Density-matrix bounds for HNNH and a second HNNH at infinite separation

A is cis-diazene (HNNH). The model geometry is planar C2v, with these bond lengths in Å: N1–N2 1.23; N1–H1, N2–H2 1.04. Angle: H1–N1–N2 113°. Dihedral: H1–N1–N2–H2 0°. H_A is its Coulomb Hamiltonian in the natural orbitals of a ¹A₁ CASSCF(4,4)/cc-pVDZ solution (C2v labels), with 6 inner orbitals (3 a₁, 3 b₂) kept full. It is counted from the determinant with occupations |2200⟩, at −109.9960 hartree.
1 (a₁): σ(N1–N2); N 2p 89%
2 (b₁): π(N1–N2); N 2p 99%
3 (a₂): π*(N1–N2); N 2p 99%
4 (b₂): σ*(N1–N2); N 2p 65%, N 2s 32%

B is a copy of A, with orbitals 5 to 8.

E is the lowest energy, in millihartree (mEh), of H = H_A + H_B with 8 electrons, in any spin and shared in any way between these fixed orbitals. This finite model is defined by its integrals in double precision, and its lower bounds say nothing about the continuum. Does a lower bound for the whole equal the sum of those for the parts?

Energy bounds are rounded outwards (lower ones down, upper ones up). The gaps and percentages that follow come from the printed numbers.

⟨H⟩ is linear in the one- and two-electron density matrices (the moments), so its minimum under conditions that every state obeys is a lower bound, here certified in interval arithmetic. The minimizing moments are called the optimum. With annihilators a, occupations n = a†a and their total N, ⟨Y†Y⟩ ≥ 0 for any linear combination Y of monomials aa (D), a†a† (Q) or a†a (G). For aaa (T1) or a†aa (T2), the three-electron terms cancel in ⟨Y†Y + YY†⟩ ≥ 0. T2′ is ⟨Y†Y + CC†⟩ ≥ 0, where C is of type a†aa and Y adds single annihilators to it.

With 4 electrons, A's lowest singlet has the leading weights |2200⟩ 0.948, |2020⟩ 0.035, |1111⟩ 0.012, |0202⟩ 0.0043. H conserves N_A, the number of electrons on A, so each part can be bounded alone at each charge, by DQG from below and full CI from above.
N_A | charges | spins of the trial states | E_A in | E_B in | sum in
2 | HNNH²⁺ + HNNH²⁻ | 0, 0 | [1553.8, 1553.9] | [1065.4, 1065.5] | [2619.2, 2619.4]
3 | HNNH⁺ + HNNH⁻ | 1/2, 1/2 | [479.8, 481.5] | [198.4, 200.0] | [678.2, 681.5]
4 | HNNH + HNNH | 0, 0 | [−81.553, −79.290] | [−81.553, −79.290] | [−163.106, −158.580]
5 | HNNH⁻ + HNNH⁺ | 1/2, 1/2 | [198.4, 200.0] | [479.8, 481.5] | [678.2, 681.5]
6 | HNNH²⁻ + HNNH²⁺ | 0, 0 | [1065.4, 1065.5] | [1553.8, 1553.9] | [2619.2, 2619.4]
By the same method, the other splits lie above 6842. So −163.106 ≤ E ≤ −158.580, and this model's lowest split is HNNH + HNNH. T1 and T2′ on each part raise the lower bound to −158.664. The trial energy of HNNH⁺ + HNNH⁻ is 840.08 mEh higher. This transfer energy is not the real species', since the orbitals were optimized for HNNH + HNNH, and favour those charges. The correlation energy, −E, is thus 158.58 mEh.

Now bound all 8 orbitals together, with spin-averaged moments and only ⟨X(N − 8)⟩ = 0 for X = 1 or a†a. The integer cuts are ⟨(N_A − j)(N_A − j − 1)⟩ ≥ 0 for whole j, which hold since no integer lies between j and j + 1. Gaps are to the numerically exact trial energy, −158.580. The last four columns are rounded, uncertified moments of each optimum.
conditions | E ≥ | gap over correlation energy | seconds | ⟨N_A⟩ | its variance | ⟨H_A⟩ | ⟨H_B⟩
DQ | −4179 | 2535% | 0.03 | 4.000 | −12.000 | −2089.1 | −2089.1
DQ, and variance ≥ 0 | −508 | 220% | 0.04 | 4.000 | 0.000 | −253.6 | −253.6
DQG | −163.22 | 2.9% | 0.09 | 4.000 | 0.000 | −81.6 | −81.6
DQG+T1 | −160.218 | 1.0% | 0.2 | 4.000 | 0.000 | −80.1 | −80.1
DQG, plus T1 and T2′ on each part | −158.758 | 0.11% | 0.2 | 4.000 | 0.000 | −79.4 | −79.4
DQG+T1+T2′ | −158.663 | 0.052% | 0.4 | 4.000 | 0.000 | −79.3 | −79.3
DQG and integer cuts | −163.22 | 2.9% | 0.08 | 4.000 | 0.000 | −81.6 | −81.6
DQG+T1+T2′ and integer cuts | −158.663 | 0.052% | 0.4 | 4.000 | 0.000 | −79.3 | −79.3

DQ allows a negative variance, which G forbids with Y = N_A − 4.000. Variance ≥ 0 alone brings 91% of G's gain. DQG on the whole is 0.114 mEh (0.072% of the correlation energy) below DQG on the parts. Its occupations are 1.98, 1.91, 0.09, 0.02, 1.98, 1.91, 0.09, 0.02, against 1.98, 1.92, 0.08, 0.02, 1.98, 1.92, 0.08, 0.02 in Ψ, the product of the two trial states, each averaged over its spin.

The DQG optimum violates T1 within one part, for example on orbitals 1 [A: σ(N1–N2)], 3 [A: π*(N1–N2)] and 4 [A: σ*(N1–N2)]. Take Y₁ = a₄↑a₃↑a₁↓ and Y₂ = a₄↑a₃↓a₁↑ (braces are anticommutators).
rounded mean of | Ψ | DQG
{Y₁†, Y₁} = n₁↓n₃↑n₄↑ + (1−n₁↓)(1−n₃↑)(1−n₄↑) = 1 − n₁↓ − n₃↑ − n₄↑ + n₁↓n₃↑ + n₁↓n₄↑ + n₃↑n₄↑ | 0.0032 | 0.0023
{Y₂†, Y₂} = n₁↑n₃↓n₄↑ + (1−n₁↑)(1−n₃↓)(1−n₄↑) | 0.0009 | 0.0003
{Y₁†, Y₂} = [n₄↑ + (1−n₄↑)]a†₁↓a†₃↑a₃↓a₁↑ = a†₁↓a†₃↑a₃↓a₁↑ | 0.0017 | 0.0023
For Y = Y₁ − Y₂, the last column gives ⟨Y†Y + YY†⟩ = 0.0023 + 0.0003 − 2×0.0023 = −0.0020, against 0.0007 in Ψ. Adding this 2×2 block gives E ≥ −163.18, closing 0.9% of the gap.

The DQG optimum violates T2 within one part, for example on orbitals 1 [A: σ(N1–N2)], 2 [A: π(N1–N2)] and 4 [A: σ*(N1–N2)]. For Y = a†₂↓a₄↑a₁↑, {Y†, Y} = n₁↑(1−n₂↓)n₄↑ + (1−n₁↑)n₂↓(1−n₄↑) = n₂↓ − n₁↑n₂↓ + n₁↑n₄↑ − n₂↓n₄↑ has the mean 0.0003 in Ψ, but −0.0008 in that optimum. Adding this inequality gives E ≥ −163.20, closing 0.4% of the gap. Some tries that closed less are left out.